Handy–Bessis bounds for a superconducting island with Josephson energy −6 cos φ + sin 2φ

A superconducting island has H = 4n² + V in units of its charging energy e²/2C, with V = −6 cos φ + sin 2φ. The phase φ has period 2π, and n = −i d/dφ counts Cooper pairs, with no cut-off. V has a local minimum of −6.30 at φ ≈ −0.285; a local maximum of 6.30 at φ ≈ −2.86. Bound the lowest level, E₀.

Bounds, including derived ones, are rounded outwards (lower ones down, upper ones up). Widths come from the printed numbers.

The lowest state has no node, so cₜ = ∫ψ cos tφ dφ and sₜ = ∫ψ sin tφ dφ are the moments of a positive measure. For a test function h, (H − E)h = R with
  R = −4h″ + (−6 cos φ + sin 2φ − E)h.
At E = E₀, ∫Rψ dφ = 0. Taking h = cos tφ and sin tφ gives
  −3cₜ₊₁ + [4t² − E]cₜ − 3cₜ₋₁ + 0.5sₜ₊₂ − 0.5sₜ₋₂ = 0
  −0.5cₜ₊₂ + 0.5cₜ₋₂ − 3sₜ₊₁ + [4t² − E]sₜ − 3sₜ₋₁ = 0
With c₀ = 1, in terms of E, c₁, s₁ and c₂,
  s₂ = E + 6c₁
  c₃ = −6E − 35c₁ + 8s₁ − 2Es₁
  s₃ = 6 − 8c₁ + 2Ec₁ − s₁ + 6c₂
  c₄ = −35 + 32E − 2E² + 240c₁ − 24Ec₁ − 36c₂
  s₄ = −36E − 204c₁ + 48s₁ − 12Es₁ − 32c₂ + 2Ec₂

Their Toeplitz matrix must be positive. Where that fails, some h has R > 0, which the integral above forbids at E₀. At E = −3.5,
  h = 9.2 + 7 cos φ − sin φ + cos 2φ − sin 2φ
  h″ = −7 cos φ + sin φ − 4 cos 2φ + 4 sin 2φ
  R = 10.7 − 6.2 cos φ − sin φ − 1.5 cos 2φ − 7.3 sin 2φ − 2.5 cos 3φ + 6.5 sin 3φ + 0.5 cos 4φ + 0.5 sin 4φ
R is positive, with minimum 0.49 at φ ≈ −0.157. As h > 0 too, the local energy E + R/h exceeds E, and E₀ > −3.5 (Barta).
At E = −2.89,
  h = 96100 + 90700 cos φ − 9400 sin φ + 14600 cos 2φ − 6860 sin 2φ + 1000 cos 3φ − 1700 sin 3φ − cos 4φ − 200 sin 4φ
  h″ = −90700 cos φ + 9400 sin φ − 58400 cos 2φ + 27440 sin 2φ − 9000 cos 3φ + 15300 sin 3φ + 16 cos 4φ + 3200 sin 4φ
  R = 2199 − 1027 cos φ + 664 sin φ + 594 cos 2φ − 184.9 sin 2φ − 207 cos 3φ + 417 sin 3φ + 363.11 cos 4φ − 978 sin 4φ + 853 cos 5φ + 1100 sin 5φ + 100 cos 6φ − 0.5 sin 6φ
R is positive, with minimum 280 at φ ≈ −0.555. Also h > 0, so E₀ > −2.89.
At E = −2,
  h = −5 − 6 cos φ − cos 2φ + 0.5 sin 2φ
  h″ = 6 cos φ + 4 cos 2φ − 2 sin 2φ
  R = 8.25 − 3 cos φ − 4.5 sin φ + 4 sin 2φ + 3 cos 3φ − 4.5 sin 3φ − 0.25 cos 4φ − 0.5 sin 4φ
R is positive, with minimum 1.2 at φ ≈ 2.61. Here h changes sign at φ ≈ −2.50 and π. Kept only where h < 0, so that hR < 0, the test function is a trial state of energy below E, so E₀ < −2.
At E = −2.866,
  h = −95660 − 91000 cos φ + 9640 sin φ − 14600 cos 2φ + 6870 sin 2φ − 1000 cos 3φ + 1700 sin 3φ + cos 4φ + 200 sin 4φ
  h″ = 91000 cos φ − 9640 sin φ + 58400 cos 2φ − 27480 sin 2φ + 9000 cos 3φ − 15300 sin 3φ − 16 cos 4φ − 3200 sin 4φ
  R = 2273.44 − 1376 cos φ + 578.24 sin φ + 656.4 cos 2φ − 71.08 sin 2φ + 111 cos 3φ − 637.8 sin 3φ − 368.134 cos 4φ + 973.2 sin 4φ − 853 cos 5φ − 1100 sin 5φ − 100 cos 6φ + 0.5 sin 6φ
R is positive, with minimum 110 at φ ≈ 1.32. Here h < 0, so the local energy E + R/h is below E, and E₀ < −2.866.
The table has the best bounds found as more moments are used, each with an exactly checked h. Diagonalization guides the search for E. The interval's width is relative to the first excitation energy, E₁ − E₀ ≈ 6.14.

moments up to | matrix size | E₀ | width | seconds
harmonic 2 | 3 | [−6.3, 6.4] | 2.1 | 0.03
harmonic 4 | 5 | [−3.33, −2.3] | 0.17 | 0.03
harmonic 6 | 7 | [−2.886, −2.869] | 0.0028 | 0.05
harmonic 8 | 9 | [−2.877788, −2.877692] | 1.6×10⁻⁵ | 0.06
harmonic 10 | 11 | [−2.87774050, −2.87774021] | 4.7×10⁻⁸ | 0.09

Perturbation theory about the free island multiplies its lowest state by 1 + h₁ + h₂ + …, with
  h₁ = (24 cos φ − sin 2φ)/16
  h₂ = (−1440 sin φ + 1728 cos 2φ − 160 sin 3φ − 3 cos 4φ)/6144
Its energy term vanishes at orders 3 and 5. Its partial sums, of the terms as rounded, compare with the best bounds on E₀ as follows.

order | energy term | sum | (sum − nearer bound)/(E₁ − E₀)
0 and 1 | 0 | 0 | 0.47
2 | −145/32 ≈ −4.53 | −4.53 | −0.27
4 | ≈ 4.35 | −0.18 | 0.44
6 | ≈ −8.85 | −9.03 | −1.0

Let E* be the lowest level for V = −6 cos φ + 0.5 sin 2φ. With test functions h,
  R = −4h″ + (−6 cos φ + 0.5 sin 2φ − E)h
  −3cₜ₊₁ + [4t² − E]cₜ − 3cₜ₋₁ + 0.25sₜ₊₂ − 0.25sₜ₋₂ = 0
  −0.25cₜ₊₂ + 0.25cₜ₋₂ − 3sₜ₊₁ + [4t² − E]sₜ − 3sₜ₋₁ = 0
  s₂ = 2E + 12c₁
  c₃ = −24E − 143c₁ + 16s₁ − 4Es₁
  s₃ = 12 − 16c₁ + 4Ec₁ − s₁ + 12c₂
At E = −3.3,
  h = 7 + 5 cos φ + cos 2φ − 0.3 sin 2φ
  h″ = −5 cos φ − 4 cos 2φ + 1.2 sin 2φ
  R = 8.025 − 8.5 cos φ + 2.15 sin φ + 4.3 cos 2φ − 2.29 sin 2φ − 3 cos 3φ + 2.15 sin 3φ + 0.075 cos 4φ + 0.25 sin 4φ
R is positive, with minimum 0.29 at φ ≈ −0.228. Also h > 0, so E* > −3.3.
At E = −2.3,
  h = −5 − 6 cos φ − cos 2φ + 0.3 sin 2φ
  h″ = 6 cos φ + 4 cos 2φ − 1.2 sin 2φ
  R = 6.575 − 4.8 cos φ − 2.4 sin φ − 0.3 cos 2φ + 2.99 sin 2φ + 3 cos 3φ − 2.4 sin 3φ − 0.075 cos 4φ − 0.25 sin 4φ
R is positive, with minimum 0.62 at φ ≈ −1.02. Here h changes sign at φ ≈ −2.67 and π, so E* < −2.3.
Moments up to harmonic 10 put E* in [−2.84526308, −2.84526303], and E* − E₀ in [0.03247713, 0.03247747].